Choosing moments to bound the energy of a seven-site cluster with 13 bonds in the attractive Hubbard model

The seven sites have one orbital each, and the 13 bonds are 1–2–…–7, 1–6, 1–7, 2–5, 2–7, 3–5, 4–7 and 5–7. The Hamiltonian is H = −t Σ hᵢⱼ + U Σ nᵢ↑nᵢ↓, where hᵢⱼ = Σσ (c†ᵢσ cⱼσ + h.c.) hops along a bond. Here t = −1 and U = −4, so energies are in units of |t|.

E₀ is the lowest energy of this finite lattice model with six electrons. Which of nine families of constraints raise a lower bound on it most?

Bounds are rounded outwards (lower ones down, upper ones up), and in the table of candidates, shares between 1.5% and 2% are rounded down. Unless stated otherwise, gaps and percentages come from the printed numbers.

The one-electron levels are −2.267, −1.802, −0.872, −0.445, 0.261, 1.247 and 3.877, so six free electrons close a shell below a gap of 0.427, at a total of −9.88. With the interaction, the best determinant found gives E₀ ≤ −16.4080, and a Lanczos vector of spin 0 over 1225 determinants gives E₀ ≤ −17.2661. Their difference, 0.8581, serves as the correlation energy.

A ground state makes the matrix ⟨A†B⟩ positive semidefinite for A, B in any list of operators, and has ⟨A†(Σnᵢ − 6)⟩ = 0, so the least ⟨H⟩ under these conditions is a lower bound. The first list has 1, cᵢσ, nᵢ, nᵢ↑nᵢ↓, cᵢ↑cᵢ↓, the spins Sᵢ and their adjoints. Averaging over spin rotations and the symmetry (1↔3, 4↔6, 5↔7) leaves 89 unknown moments, and the bound is −21.8808, which up to rounding is the free value plus U for three pairs. No state has the optimal moments found. They make site 5 empty, single and double with probabilities p₀ = 0.487, p₁ = 0.000 and p₂ = 0.513, for which Cauchy–Schwarz limits √(⟨h₂₅⟩² + ⟨h₃₅⟩² + ⟨h₄₅⟩² + ⟨h₅₆⟩² + ⟨h₅₇⟩²) to √(8p₁)(√p₀ + √p₂) = 0.00, yet they have √(0.241² + 1.235² + 0.432² + 1.399² + 0.118²) = 1.93.

At site 1 the equations of motion are
  [c₁↑, H] = c₂↑ + c₆↑ + c₇↑ − 4n₁↓c₁↑,
  [n₁↓c₁↑, H] = −4n₁↓c₁↑ + (n₁↓c₂↑ − S⁻₁c₂↓ + c†₂↓c₁↑c₁↓) + (n₁↓c₆↑ − S⁻₁c₆↓ + c†₆↓c₁↑c₁↓) + (n₁↓c₇↑ − S⁻₁c₇↓ + c†₇↓c₁↑c₁↓).
They suggest some of these nine candidates, each taken together with adjoints, spin-rotated images and i ↔ j:
- Hubbard operators: nᵢ↓cᵢ↑ on the 7 sites
- bond hops: c†ᵢσ cⱼσ′ on the 13 bonds
- bond pairs: cᵢσ cⱼσ′ on the 13 bonds
- charge-dressed electrons: nᵢcⱼ↑ on the 13 bonds
- pair-dressed holes: c†ⱼ↓cᵢ↑cᵢ↓ on the 13 bonds
- electron triples: cᵢ↑cᵢ↓cⱼ↑ on the 13 bonds
- assisted hops: Σσ (nᵢ,−σ − ½)c†ᵢσ cⱼσ on the 13 bonds
- distant hops: c†ᵢσ cₖσ′ on the 8 pairs i, k two bonds apart
- two-site density matrices: ρ ⪰ 0 on the 13 bonds

Each round tries every candidate left. The table gives the share of the remaining gap that it closes, and the best is kept. A row ends when its family is kept. We stop after six rounds. Figures for sets whose bounds aren't printed use unrounded values.

candidate | round 1 | round 2 | round 3 | round 4 | round 5 | round 6
Hubbard operators | 83%
bond hops | 72% | 1% | 14% | 3% | 30%
bond pairs | 0% | 0% | 0% | 0.4% | 0.5% | 2%
charge-dressed electrons | 0% | 39%
pair-dressed holes | 0% | 18% | 56%
electron triples | 0% | 0% | 0% | 4% | 1.5% | 0.4%
assisted hops | 49% | 0% | 0.3% | 0.1% | 3% | 12%
distant hops | 15% | 0% | 5% | 5%
two-site density matrices | 34% | 0% | 0% | 0% | 0.1% | <0.1%

round | added | moments | largest block | seconds for the kept set | E₀ ≥ | gap/correlation energy
1 | Hubbard operators | 122 | 8 | 0.04 | −18.0690 | 94%
2 | charge-dressed electrons | 356 | 21 | 0.2 | −17.7595 | 57%
3 | pair-dressed holes | 744 | 34 | 0.4 | −17.4822 | 25%
4 | distant hops | 830 | 34 | 0.6 | −17.4717 | 24%
5 | bond hops | 960 | 34 | 0.9 | −17.4095 | 17%
6 | assisted hops | 1595 | 55 | 3.2 | −17.3919 | 15%

The charge-dressed electrons work together with the Hubbard operators: they raise the bound by under 0.001 in round 1, but by 0.3095 in round 2. Once the Hubbard operators are in, the gain from bond hops falls from 3.305 to 0.009. Leaving one family out of the final set multiplies its gap by 1.74 (Hubbard operators), 1.32 (charge-dressed electrons), 1.25 (pair-dressed holes), 1.55 (distant hops), 1.58 (bond hops) and 1.14 (assisted hops).

Here are some uncertified moments of the optima found, beside the symmetry-averaged trial state's.

moment | round 1 | round 2 | round 6 | trial state
⟨n₁⟩ | 0.815 | 0.853 | 0.903 | 0.902
⟨n₂⟩ | 0.760 | 0.768 | 0.742 | 0.734
⟨n₄⟩ | 0.675 | 0.578 | 0.517 | 0.476
⟨n₅⟩ | 1.130 | 1.185 | 1.210 | 1.255
⟨n₁↑n₁↓⟩ | 0.326 | 0.336 | 0.354 | 0.350
⟨n₂↑n₂↓⟩ | 0.289 | 0.275 | 0.259 | 0.248
⟨n₄↑n₄↓⟩ | 0.267 | 0.207 | 0.174 | 0.152
⟨n₅↑n₅↓⟩ | 0.463 | 0.479 | 0.489 | 0.507
⟨h₁₂⟩ | −0.783 | −0.800 | −0.828 | −0.829
⟨h₁₆⟩ | −0.600 | −0.580 | −0.466 | −0.429
⟨h₁₇⟩ | −0.728 | −0.730 | −0.808 | −0.831
⟨h₂₅⟩ | −0.491 | −0.522 | −0.454 | −0.463
⟨h₄₅⟩ | −0.594 | −0.515 | −0.507 | −0.511

The mean occupations per one-electron orbital, each rounded on its own, are:

level | round 1 | round 2 | round 6 | trial state
−2.267 | 1.836 | 1.874 | 1.790 | 1.788
−1.802 | 1.770 | 1.835 | 1.783 | 1.773
−0.872 | 1.211 | 1.208 | 1.396 | 1.440
−0.445 | 0.763 | 0.641 | 0.566 | 0.535
0.261 | 0.289 | 0.265 | 0.238 | 0.234
1.247 | 0.112 | 0.131 | 0.161 | 0.160
3.877 | 0.019 | 0.046 | 0.067 | 0.070

With the multipliers checked in interval arithmetic, the families kept give −17.3919 ≤ E₀ ≤ −17.2661. For other values of U, here is the bracket with the first list and Hubbard operators, and the share of it that one more family closes.

U | −8 | −2 | 1 | 2 | 4 | 8 | 16
E₀ ≤ | −27.285 | −13.109 | −8.661 | −7.691 | −6.354 | −5.038 | −4.159
E₀ ≥ | −28.309 | −13.526 | −8.854 | −8.212 | −7.435 | −6.702 | −6.169
bond hops | 1% | 4% | 15% | 7% | 4% | 4% | 4%
bond pairs | 0% | 0% | 0% | 0% | 0% | 0% | 0%
charge-dressed electrons | 53% | 34% | 26% | 17% | 15% | 20% | 31%
pair-dressed holes | 23% | 18% | 15% | 8% | 5% | 3% | 1%
electron triples | 0% | 0% | 0% | 0% | 0% | 1% | 8%
assisted hops | 7% | 0% | 0% | 0.1% | 6% | 21% | 39%
distant hops | 0% | 0% | 0% | 0% | 0% | 0% | 0%
two-site density matrices | 2% | 0% | <0.1% | 1% | 7% | 22% | 40%